The spectral gap from a supersymmetric partner

(a) On the line let W = 3x|x| + x/4 and H₋ = −d²/dx² + W² − W′. Its gap Δ is the slowest relaxation rate of the diffusion dX = −2W(X)dt + √2·dB. Bound Δ.
(b) As in (a), with W = 3x|x| + 2x.

Bounds are rounded outwards (lower ones down, upper ones up). Percentages come from the rounded numbers as printed.

(a) With Q = d/dx + W, H₋ = Q†Q annihilates the normalizable exp(−∫W). QQ† has the same spectrum without that zero, so Δ is the lowest level of H = QQ† = −d²/dx² + V, with V = W² + W′. V and its ground state are even, so only x > 0 is written. For x > 0, V = 9x⁴ + 3x³/2 + x²/16 + 6x + 1/4.

As H = H₋ + 2W′ and
  2W′ − 1/2 = 12x ≥ 0
the Bakry–Émery bound is Δ ≥ 1/2 = 0.5.

For real w(x), integrating ‖ψ′ + wψ‖² by parts gives H = A†A + U, with A = d/dx + w and U = V + w′ − w² (w(0) = 0 leaves no boundary term). As A†A ≥ 0, Δ ≥ inf U, and a number lies under U if the difference can be written with no negative term.

With w = ax, U = 9x⁴ + 3x³/2 + (1/16 − a²)x² + 6x + a + 1/4, and inf U is largest near a = 3.75. For w = 15x/4,
  w′ = 15/4 and w² = 225x²/16
  U = 9x⁴ + 3x³/2 − 14x² + 6x + 4
  U − 4 = 9x⁴ + 3x³/2 − 14x² + 6x = x(x − 2/3)²(9x + 27/2) ≥ 0
so Δ ≥ 4.

No orthogonality is needed for an upper bound on the partner. The state ψ = e^(−a²x²/2) has ⟨xⁿ⁺²⟩/⟨xⁿ⟩ = (n + 1)/(2a²) and ⟨x⟩ = 1/(√π·a), and kinetic energy a²/2. So ⟨H⟩ = a²/2 + 27/(4a⁴) + 3/(2√π·a³) + 1/(32a²) + 6/(√π·a) + 1/4, which has a minimum near a = 1.97, and a = 2 gives Δ ≤ 2 + 27/64 + 3/(16√π) + 1/128 + 3/√π + 1/4 < 4.4781.

So 4.0000 ≤ Δ ≤ 4.4781, a gap of 11% of Δ itself. Numerically (uncertified) Δ ≈ 4.46961. On the same scale the lower bounds 0.5000 and 4.0000 miss it by 89% and 11%, and the upper by 0.19%.

(b) For x > 0, V = 9x⁴ + 12x³ + 4x² + 6x + 2.

As H = H₋ + 2W′ and
  2W′ − 4 = 12x ≥ 0
the Bakry–Émery bound is Δ ≥ 4.

With w = ax, U = 9x⁴ + 12x³ + (4 − a²)x² + 6x + a + 2, and inf U is largest near a = 4.92. For w = 49x/10,
  w′ = 49/10 and w² = 2401x²/100
  U = 9x⁴ + 12x³ − 2001x²/100 + 6x + 69/10
  U − 69/10 = 9x⁴ + 12x³ − 2001x²/100 + 6x = 9x²(x − 1/2)² + 21x(x − 53/100)² + 1011x/10000 ≥ 0
so Δ ≥ 69/10 = 6.9.

The state ψ = e^(−a²x²/2) has ⟨xⁿ⁺²⟩/⟨xⁿ⟩ = (n + 1)/(2a²) and ⟨x⟩ = 1/(√π·a), and kinetic energy a²/2. So ⟨H⟩ = a²/2 + 27/(4a⁴) + 12/(√π·a³) + 2/a² + 6/(√π·a) + 2, which has a minimum near a = 2.26, and a = 9/4 gives Δ ≤ 81/32 + 64/243 + 256/(243√π) + 32/81 + 8/(3√π) + 2 < 7.289.

So 6.900 ≤ Δ ≤ 7.289, a gap of 5.3% of Δ itself. Numerically (uncertified) Δ ≈ 7.2834. On the same scale the lower bounds 4.000 and 6.900 miss it by 45% and 5.3%, and the upper by 0.077%.